Ground-state bootstrap of two coupled Kerr oscillators with one- and two-photon driving

Bosonic modes a and b have, with no cut-off on the number of quanta,
  H = a†²a² + a†a + 2(a†² + a²) + b†²b² + 2b†b − (b† + b) − 0.5(a†b† + ab) + (a†b + b†a).
Bound its lowest eigenvalue E₀ on both sides.

Bounds, including derived ones, are rounded outwards (lower ones down, upper ones up). Widths and growth factors come from the printed numbers.

Means are taken in a ground state, averaged over complex conjugation, so they are real. The equations of motion are
  [a, H] = 2a†a² + 4a† + a − 0.5b† + b
  [b, H] = 2b†b² − 0.5a† + a + 2b − 1
Stationarity, ⟨[O, H]⟩ = 0, gives
  O = a: 2⟨a†a²⟩ + 5⟨a⟩ + 0.5⟨b⟩ = 0
  O = b: 2⟨b†b²⟩ + 0.5⟨a⟩ + 2⟨b⟩ − 1 = 0
  O = a²: 4⟨a†a³⟩ + 4⟨a²⟩ + 8⟨a†a⟩ + 2⟨ab⟩ − ⟨b†a⟩ + 4 = 0
  O = a†b: −2⟨a†b†a²⟩ + 2⟨b†²ab⟩ − 0.5⟨a²⟩ + ⟨a†a⟩ − 4⟨ab⟩ + ⟨b†a⟩ + 0.5⟨b²⟩ − ⟨b†b⟩ − ⟨a⟩ = 0
  O = ab: 2⟨a†a²b⟩ + 2⟨b†ab²⟩ + ⟨a²⟩ − 0.5⟨a†a⟩ + 3⟨ab⟩ + 4⟨b†a⟩ + ⟨b²⟩ − 0.5⟨b†b⟩ − ⟨a⟩ − 0.5 = 0
No operator lowers the ground energy, so ⟨O†[H, O]⟩ ≥ 0:
  O = a: −2⟨a†²a²⟩ − 4⟨a²⟩ − ⟨a†a⟩ + 0.5⟨ab⟩ − ⟨b†a⟩ ≥ 0
  O = a†: 2⟨a†²a²⟩ + 4⟨a²⟩ + 5⟨a†a⟩ − 0.5⟨ab⟩ + ⟨b†a⟩ + 1 ≥ 0
  O = b: −2⟨b†²b²⟩ + 0.5⟨ab⟩ − ⟨b†a⟩ − 2⟨b†b⟩ + ⟨b⟩ ≥ 0
  O = b†: 2⟨b†²b²⟩ − 0.5⟨ab⟩ + ⟨b†a⟩ + 6⟨b†b⟩ − ⟨b⟩ + 2 ≥ 0
  O = a†a: −8⟨a²⟩ + 0.5⟨ab⟩ − ⟨b†a⟩ ≥ 0
  O = a†b: 2⟨a†²b†a²b⟩ − 2⟨a†b†²ab²⟩ + 0.5⟨a†a²b⟩ − ⟨a†b†a²⟩ + 4⟨b†a²b⟩ + 3⟨a†b†ab⟩ − 0.5⟨b†ab²⟩ + ⟨b†²ab⟩ − 2⟨b†²b²⟩ + ⟨a†ab⟩ + ⟨ab⟩ − ⟨b†a⟩ − ⟨b†b⟩ + ⟨b⟩ ≥ 0

For a short certificate, H equals −4.94 + v†Gv, where the positive pivots of G's Gaussian elimination show that it is a sum of squares:
  v = (b², a², b, a, b†, a†, 1), G = [1, 0, 0, 0, 0, 0, 0.2002; 0, 1, 0, 0, 0, 0, 1.973; 0, 0, 1.91674, 1.046, −0.2002, −0.259, −0.9859; 0, 0, 1.046, 0.8679, −0.241, 0.027, −0.279; 0, 0, −0.2002, −0.241, 0.08326, −0.046, −0.0141; 0, 0, −0.259, 0.027, −0.046, 0.1321, 0.279; 0.2002, 1.973, −0.9859, −0.279, −0.0141, 0.279, 4.72464], pivots ≈ 1.0, 1.0, 1.9, 0.30, 0.0039, 0.0011, 0.058
So E₀ ≥ −4.94.

By themselves, squares O†O with O above degree 2 add nothing, since their leading terms can't cancel. They count in the rows that impose both ⟨O†O⟩ ≥ 0 and ⟨O†[H, O]⟩ ≥ 0. The table has the least and greatest ⟨H⟩ that the constraints allow, for all O up to a degree, from exactly checked semidefinite duals. The width between them is relative to 0.124, the best upper bound's gain over the best coherent state, whose energy is about −4.098.

constraints | free moments | lower | upper | width | seconds
squares only | 37 | −4.396 | none | — | 0.04
both, degree 2 | 51 | −4.396 | −2.595 | 15 | 0.2
both, degree 3 | 120 | −4.2273 | −4.188 | 0.32 | 2
both, degree 4 | 228 | −4.22227618 | −4.207 | 0.12 | 27

A trial state with 30 oscillator states a mode gives E₀ ≤ −4.22227590. With constraints left out at degree 3, each bound's distance from the opposite end of the best interval, [−4.22227618, −4.22227590], grows by the factor in brackets:

restriction | lower | upper
O above degree 2 only annihilates | −4.318 (×19) | −4.127 (×2.8)
O above degree 2 has at most one creation operator | −4.240 (×3.5) | −4.156 (×1.9)
no O above degree 2 mixes modes | −4.242 (×3.9) | −4.143 (×2.3)
⟨O†[H, O]⟩ ≥ 0 only to degree 2, stationarity kept | −4.2288 (×1.3) | −4.173 (×1.4)
⟨O†O⟩ only to degree 2 | −4.267 (×8.9) | −3.928 (×8.6)

With ⟨H⟩ at most the trial state's energy, the constraints bound other means, beside uncertified values.

mean of | certified at degree 3 | an optimum with squares only
a†a | [1.755, 1.783] | 1.58
b†b | [0.5843, 0.5915] | 0.54
a†²a² | [3.411, 3.453] | 3.52
a† + a | [−0.0588, −0.0545] | −0.12
a†² + a² | [−3.705, −3.678] | −3.75
a†b + b†a | [−1.805, −1.773] | −1.60
a†b† + ab | [1.867, 1.887] | 1.91
a†b†ab | [1.116, 1.136] | 1.16

The best coherent state, rounded to a = 1.4i and b = 0.3 − 0.7i, gives E₀ ≤ −4.082. The ratio ⟨a†²a²⟩/⟨a†a⟩² is in [1.072, 1.122], so the quanta are bunched. The variance of a + a† is in [0.801, 0.886], below the vacuum's 1. The covariance of a†a and b†b is positive, in [0.061, 0.111].